Rydberg blockade on a trivalent cage of 3 quadrilaterals, 6 pentagons and 3 hexagons, at detuning Δ = 4

Among 20 atoms, the blockaded pairs are the path 1–2–…–20, 1–8, 1–19, 2–5, 3–18, 4–13, 6–12, 7–10, 9–20, 11–15, 14–17, 16–20. No such pair may be doubly excited. In units of half the Rabi frequency, H = −Σ σˣᵢ − Δk on the allowed configurations, where k counts excited atoms and Δ = 4. Bound the lowest energy E₀.

Bounds, including those on Hψ/ψ, ⟨k⟩ and the cliques' levels, are rounded outwards (lower ones down, upper ones up). Widths come from the printed bounds.

Keeping the blockade only inside the cliques {1,19}, {2,5}, {3,4}, {6,12}, {7,8}, {9,10}, {11,15}, {13,14}, {16,20}, {17,18} enlarges the space, which can only lower the energy. Each clique is then a superatom whose drive grows as √size, with lowest level −(4 + √(16 + 4×2))/2 > −4.45, so E₀ ≥ −10×4.45 = −44.5.

Off-diagonal elements are ≤ 0, so E₀ ≥ min Hψ/ψ for any ψ > 0 (Barta). The N(k) configurations with k excitations leave at most F(k) atoms free to be excited. Take ψ = 1.8ᵏ. Then Hψ/ψ (last column) is lowest for an excited set that leaves the most free:
k | N | such a set | its free atoms | F | −k/1.8 − 4k − 1.8F ≥
0 | 1 | {} | {1…20} | 20 | −36
1 | 20 | {1} | {3…7,9…18,20} | 16 | −33.36
2 | 160 | {2,4} | {6…12,14…20} | 14 | −34.32
3 | 660 | {1,3,5} | {7,9…17,20} | 11 | −33.47
4 | 1513 | {1,3,5,7} | {9,11…17,20} | 9 | −34.43
5 | 1942 | {1,3,5,7,9} | {11…17} | 7 | −35.38
6 | 1339 | {1,3,5,7,9,11} | {13,14,16,17} | 4 | −34.54
7 | 446 | {1,3,5,7,9,11,13} | {16,17} | 2 | −35.49
8 | 56 | {1,3,5,7,9,11,13,16} | {} | 0 | −36.45
So this ψ gives E₀ ≥ −36.45. From above, ψ = 3.8ᵏ weights the rows by N×14.44ᵏ, mostly k = 6 (6.8%), k = 7 (32.9%) and k = 8 (59.6%). The unrounded weights give ⟨k⟩ ≥ 7.512, so E₀ ≤ −(4 + 2/3.8)⟨k⟩ ≤ −34.00.

Now let ψ be any function of k. Barta gives E₀ ≥ −35.67 if every ratio r(k) = ψ(k+1)/ψ(k) has F(k)r(k) ≤ 35.67 − 4k − k/r(k−1). Rounding each down:
  r(0) = 35.67/20 → 1.783
  r(1) = (35.67 − 4 − 1/1.783)/16 → 1.944
  r(2) = (35.67 − 8 − 2/1.944)/14 → 1.902
  r(3) = (35.67 − 12 − 3/1.902)/11 → 2.008
  r(4) = (35.67 − 16 − 4/2.008)/9 → 1.964
  r(5) = (35.67 − 20 − 5/1.964)/7 → 1.874
  r(6) = (35.67 − 24 − 6/1.874)/4 → 2.117
  r(7) = (35.67 − 28 − 7/2.117)/2 → 2.181
and finally 35.67 − 32 − 8/2.181 ≈ 0.0020 ≥ 0. This is a tridiagonal eigenproblem with squared off-diagonals (k+1)F(k) = 20, 32, 42, 44, 45, 42, 28, 16. Rayleigh's upper bound replaces F(k) by its mean (k+1)N(k+1)/N(k), giving 20, 2²×160/20 ≈ 32.0, 3²×660/160 ≈ 37.1, 4²×1513/660 ≈ 36.7, 5²×1942/1513 ≈ 32.1, 6²×1339/1942 ≈ 24.8, 7²×446/1339 ≈ 16.3, 8²×56/446 ≈ 8.04.

Barta's and Rayleigh's bounds, each optimized separately, with parameters counted after symmetry and widths relative to the 2.6316 that driving provably gains below −32:
  ψ(k), from the two tridiagonal eigenvalues (8 parameters): [−35.6684, −34.0226], 63%
  a factor per excited atom (3 parameters): [−36.3961, −34.2452], 82%
  × a function of k (10 parameters): [−35.6684, −34.2499], 54%
  × a factor per free atom (13 parameters, 0.1 s): [−34.9434, −34.5450], 15%
  × second-neighbour pair factors (19 parameters, 0.1 s): [−34.8416, −34.5671], 10%
  eigenvector (all 6137 configurations): [−34.6317, −34.6316]

Eigenvectors also give E₀ ≥ −32.7839 at Δ = 3.75 and −36.4945 at 4.25. By concavity in Δ, the ground state's ⟨k⟩ lies between 4(34.6316 − 32.7839) = 7.3908 and 4(36.4945 − 34.6316) = 7.4516. So a measurement finds one of the 56 maximum independent sets with probability ≥ ⟨k⟩ − 7 ≥ 0.3908 (numerically 0.55).